Do 5pσ and 5gσ cross in FeH²⁶⁺?

An electron in ℝ³ has H = −½Δ − 26/r_A − 1/r_B in atomic units, with A and B fixed R apart. In ξ = (r_A+r_B)/R and η = (r_B−r_A)/R, the level 5pσ has axial angular momentum m = 0, 3 nodes in ξ and one node in η, and 5gσ has m = 0, no node in ξ and 4 nodes in η (the names are those of the united atom). Are their energies E(R) ever equal?

Bounds are rounded outwards (lower ones down, upper ones up). The column "apart by at least" and the percentage come from the printed bounds.

5pσ starts from charge 27's 5p as −729/50 − 20.22R². 4sσ and 5pσ never cross, so at large R they end at −169/8 (n = 4 on A) and −338/25 (n = 5 on A), 5pσ with parabolic numbers n₁ = 3, n₂ = 1. There it is about −338/25 − 1/R + 15/(26R²).
5gσ starts from charge 27's 5g as −729/50 − 0.4376R². 1sσ, 2pσ, 3dσ, 4fσ and 5gσ never cross, so at large R they end at −338 (n = 1 on A), −169/2 (n = 2 on A), −338/9 (n = 3 on A), −169/8 (n = 4 on A) and −338/25 (n = 5 on A), 5gσ with parabolic numbers n₁ = 0, n₂ = 4. There it is about −338/25 − 1/R − 15/(13R²).
These series put 5pσ lower at small R and 5gσ lower at large R.

With E = −2p²/R², 2r_Ar_B(H−E) is the sum of X = −∂(ξ²−1)∂ + p²(ξ²−1) − 27Rξ on ξ > 1 and Y = −∂(1−η²)∂ + p²(1−η²) − 25Rη on |η| < 1. 5pσ pairs X's fourth eigenvalue α with Y's second β, and 5gσ the lowest with the fifth. As α + β grows with p and vanishes at the level, a level is above a trial energy exactly when its α + β > 0 there. On Laguerre and Legendre series, X and Y are diagonal plus a sum of squares. Dropping the squares beyond a cut gives exact floors under α and β, and zeroing the coefficients beyond it gives ceilings.
At R = 0.15 and p = 0.4055, 5pσ has α ≤ −2.688 and β ≤ 2.682, so α + β ≤ −0.006; 5gσ has α ≥ −20.14 and β ≥ 20.17, so α + β ≥ 0.03. So 5pσ < −2(0.4055/0.15)² < 5gσ.
At R = 0.2 and p = 0.54, 5pσ has α ≥ −2.828 and β ≥ 2.834, so α + β ≥ 0.006; 5gσ has α ≤ −20.33 and β ≤ 20.31, so α + β ≤ −0.02. So 5gσ < −2(0.54/0.2)² < 5pσ.
Hence they cross between 0.15 and 0.2. At 0.2, cuts at N Laguerre and L Legendre terms give:
N | L | 5gσ | 5pσ | apart by at least | time
5 | 6 | [−14.8, −14.5] | [−22.4, −14.5] | overlap | 10 ms
6 | 6 | [−14.8, −14.5] | [−20.1, −14.5] | overlap | 10 ms
7 | 6 | [−14.8, −14.5] | [−18.2, −14.5] | overlap | 10 ms
8 | 6 | [−14.8, −14.5] | [−16.8, −14.5] | overlap | 10 ms
10 | 6 | [−14.77, −14.58] | [−14.58, −14.57] | overlap | 10 ms
10 | 8 | [−14.5980, −14.5978] | [−14.5704, −14.5703] | 0.0274 | 10 ms

Bisecting [0.15, 0.2], with cuts that enclose each level to 1/30 of their difference before rounding:
R | 5pσ | 5gσ | lower | N, L (each the larger of the two levels')
0.18 | [−14.59470, −14.59469] | [−14.59441, −14.59440] | 5pσ | 11, 9
0.19 | [−14.583, −14.582] | [−14.597, −14.596] | 5gσ | 11, 8
0.185 | [−14.5888, −14.5886] | [−14.5953, −14.5952] | 5gσ | 11, 8
0.182 | [−14.5924, −14.5922] | [−14.5948, −14.5947] | 5gσ | 11, 8
0.181 | [−14.5935, −14.5934] | [−14.5946, −14.5945] | 5gσ | 11, 9
0.1805 | [−14.59410, −14.59409] | [−14.59449, −14.59448] | 5gσ | 11, 9
A crossing lies in [0.18, 0.1805], a range of 0.28%. The product RE falls as R grows, by the virial theorem, so the energy there is between 0.1805×(−14.595)/0.18 ≥ −14.636 and 0.18×(−14.594)/0.1805 ≤ −14.553, using long cuts for 5pσ's floor at 0.1805 and its ceiling at 0.18.

There, uncertified, 5pσ has kinetic energy 14.38, ⟨ξ⟩ = 4.19 and ⟨η⟩ = −0.04 in its eigenfunctions of X and Y, and 5gσ has 14.62, 9.23 and −0.06, so the slopes differ by 0.24/0.180 ≈ 1.3. Both have m = 0, yet the non-crossing rule fails, because α is a further conserved quantity: about −2.79 for 5pσ and −20.2 for 5gσ.

Since RE falls, on a stretch [x, y] the difference 5pσ − 5gσ is at least (y × 5pσ's floor at y − x × 5gσ's ceiling at x)/y:
on [0.49, 0.5], (0.49×14.7 − 0.5×14.31)/0.5 ≥ 0.0960;
on [0.48, 0.49], (0.48×14.69 − 0.49×14.32)/0.49 ≥ 0.0702;
on [0.4705, 0.48], (0.4705×14.68 − 0.48×14.33)/0.48 ≥ 0.0594;
on [0.4614, 0.4705], (0.4614×14.68 − 0.4705×14.33)/0.4705 ≥ 0.0660;
on [0.4527, 0.4614], (0.4527×14.68 − 0.4614×14.34)/0.4614 ≥ 0.0631;
on [0.4444, 0.4527], (0.4444×14.67 − 0.4527×14.34)/0.4527 ≥ 0.0610;
on [0.4365, 0.4444], (0.4365×14.67 − 0.4444×14.35)/0.4444 ≥ 0.0592;
on [0.2, 0.20027], (0.2×14.597 − 0.20027×14.571)/0.20027 ≥ 0.00632.
With 132 more such stretches, not shown, that excludes a crossing from 0.2 to 0.5.